The one-dimensional soft-Coulomb model of [Li–Li–H]³⁺

Four electrons on a continuous line repel by w(r) = 1/√(r² + 0.5625), in atomic units. Fixed nuclei of charges 3, 3 and 1 at x = −2.5, 0 and 2.5 attract each with v(x) = −3/√((x + 2.5)² + 0.5625) − 3/√(x² + 0.5625) − 1/√((x − 2.5)² + 0.5625). E is the lowest singlet, and E′ the lowest triplet. Nuclear repulsion is not included.

Bounds, including those on v, orbital energies and Onsager's cost, are rounded outwards (lower ones down, upper ones up). Gaps and the percentage recovered come from the printed numbers.

Cutting the line at ±9 with Neumann conditions can only lower E, and v ≥ −0.878 outside. With one, two, three or four electrons out there, their repulsion dropped and the rest bounded as below, the energy is at least −11.892 − 0.878 = −12.770, −8.765 − 2 × 0.878 = −10.521, −4.737 − 3 × 0.878 = −7.371 or −4 × 0.878 = −3.512. So a lower bound for |x| < 9 holds on the whole line, up to −12.770.

At the nuclei, v(−2.5) = −4 − 3/√6.8125 − 1/√25.5625 = −5.347, v(0) = −3/√6.8125 − 4 − 1/√6.8125 = −5.533 and v(2.5) = −3/√25.5625 − 3/√6.8125 − 4/3 = −3.076. Inside the cuts, orbitals 1 to 5 have energies of at least −4.737, −4.341, −3.303, −2.726, −2.223. Dropping w gives E ≥ −2 × 4.737 − 2 × 4.341 = −18.156.

Onsager: w is positive definite, so the four electrons with countercharges 1.6, 1.7 and 0.3 at −2.5, 0 and 2.5 have energy ≥ 0, self-terms included. In place of their repulsion, v becomes −1.4/√((x + 2.5)² + 0.5625) − 1.3/√(x² + 0.5625) − 0.7/√((x − 2.5)² + 0.5625), at a cost of ½(4 + 1.6² + 1.7² + 0.3²)w(0) + 3.23w(2.5) + 0.48w(5) ≤ 7.693. The new levels inside the cuts give E ≥ −2 × 2.129 − 2 × 1.791 − 7.693 = −15.533, recovering 69% of w's effect (about 3.78).

A preliminary trial state gives E ≤ −14.36. Bazley's inequality w ≥ P[P(w + c)⁻¹P]⁻¹P − c holds for any projection P and shift c > 0. If P keeps the orbital products with energy under the cutoff −14.36 + 6c, all others stay at or above −14.36, and a finite matrix gives the bound. Projected singly, the pairs in the orbitals (1,1,2,2), even or odd under exchange, would trade means for harmonic means:
pair | number | ⟨w⟩ | 1/⟨1/(w + 0.2)⟩ − 0.2
(1,1) even | 1 | 0.832 | 0.718
(1,2) odd | 3 | 0.700 − 0.223 ≈ 0.477 | 0.440
(1,2) even | 1 | 0.700 + 0.223 ≈ 0.923 | 0.813
(2,2) even | 1 | 0.763 | 0.607
First order is about −18.156 + 0.832 + 3 × 0.477 + 0.923 + 0.763 ≈ −14.207. The cutoff −13.16 keeps 71 singlets and gives −14.395. The best trial state's main configurations in the first eight orbitals have these uncertified weights.
orbitals | energy | in that matrix's lowest state | in the best trial state
(1,1,2,2) | −2 × 4.737 − 2 × 4.341 = −18.156 | 0.8980 | 0.8941
(1,2,2,3) | −4.737 − 2 × 4.341 − 3.303 = −16.722 | 0.0559 | 0.0557
(1,1,2,4) | −2 × 4.737 − 4.341 − 2.726 = −16.541 | 0.0377 | 0.0395
(1,1,2,5) | −2 × 4.737 − 4.341 − 2.223 = −16.038 | 0.0030 | 0.0032
(1,1,3,3) | −2 × 4.737 − 2 × 3.303 = −16.080 | 0.0016 | 0.0019
(1,2,2,4) | −4.737 − 2 × 4.341 − 2.726 = −16.145 | 0.0008 | 0.0009
(1,2,2,5) | −4.737 − 2 × 4.341 − 2.223 = −15.642 | 0.0004 | 0.0005
all others | – | 0.0026 | 0.0042

Rayleigh–Ritz with walls at ±9 gives upper bounds, and gaps are relative to w's effect, 3.78.
c | cutoff | Neumann states | lower | upper | gap | time
0.2 | −13.16 | 71 | −14.395 | −14.367 | 0.74% | 70 ms
0.5 | −11.36 | 252 | −14.3797 | −14.3705 | 0.24% | 0.16 s
1 | −8.36 | 1165 | −14.3740 | −14.3715 | 0.066% | 1.1 s
So −14.3740 ≤ E ≤ −14.3715. The trial state has ⟨Σw⟩ ≈ 3.61 and largest natural occupations 1.993, 1.990, 0.010, 0.005, with 1.96, 1.92 and 0.12 electrons nearest to x = −2.5, 0 and 2.5.

The same method encloses the other state.
state | bound without w (inside the cuts) | main orbitals and weight | lower | upper | minus E
lowest triplet | −17.118 | (1,1,2,3), 57% | −13.6706 | −13.6666 | [0.7009, 0.7074]

Moving the three nuclei gives:
spacings | nuclear repulsion | that plus E | E′ − E
1.5, 1.5 | 12w(1.5) + 3w(3) = 8.1256 | [−8.4501, −8.4470] | [0.7067, 0.7160]
2, 2 | 12w(2) + 3w(4) = 6.3551 | [−8.9615, −8.9561] | [0.6582, 0.6683]
2.5, 2.5 | 12w(2.5) + 3w(5) = 5.19093 | [−9.1831, −9.1805] | [0.7009, 0.7074]
3, 3 | 12w(3) + 3w(6) = 4.3767 | [−9.3137, −9.3085] | [0.7726, 0.7847]
4, 4 | 12w(4) + 3w(8) = 3.3220 | [−9.476, −9.465] | [0.882, 0.910]
The total falls at each step outwards.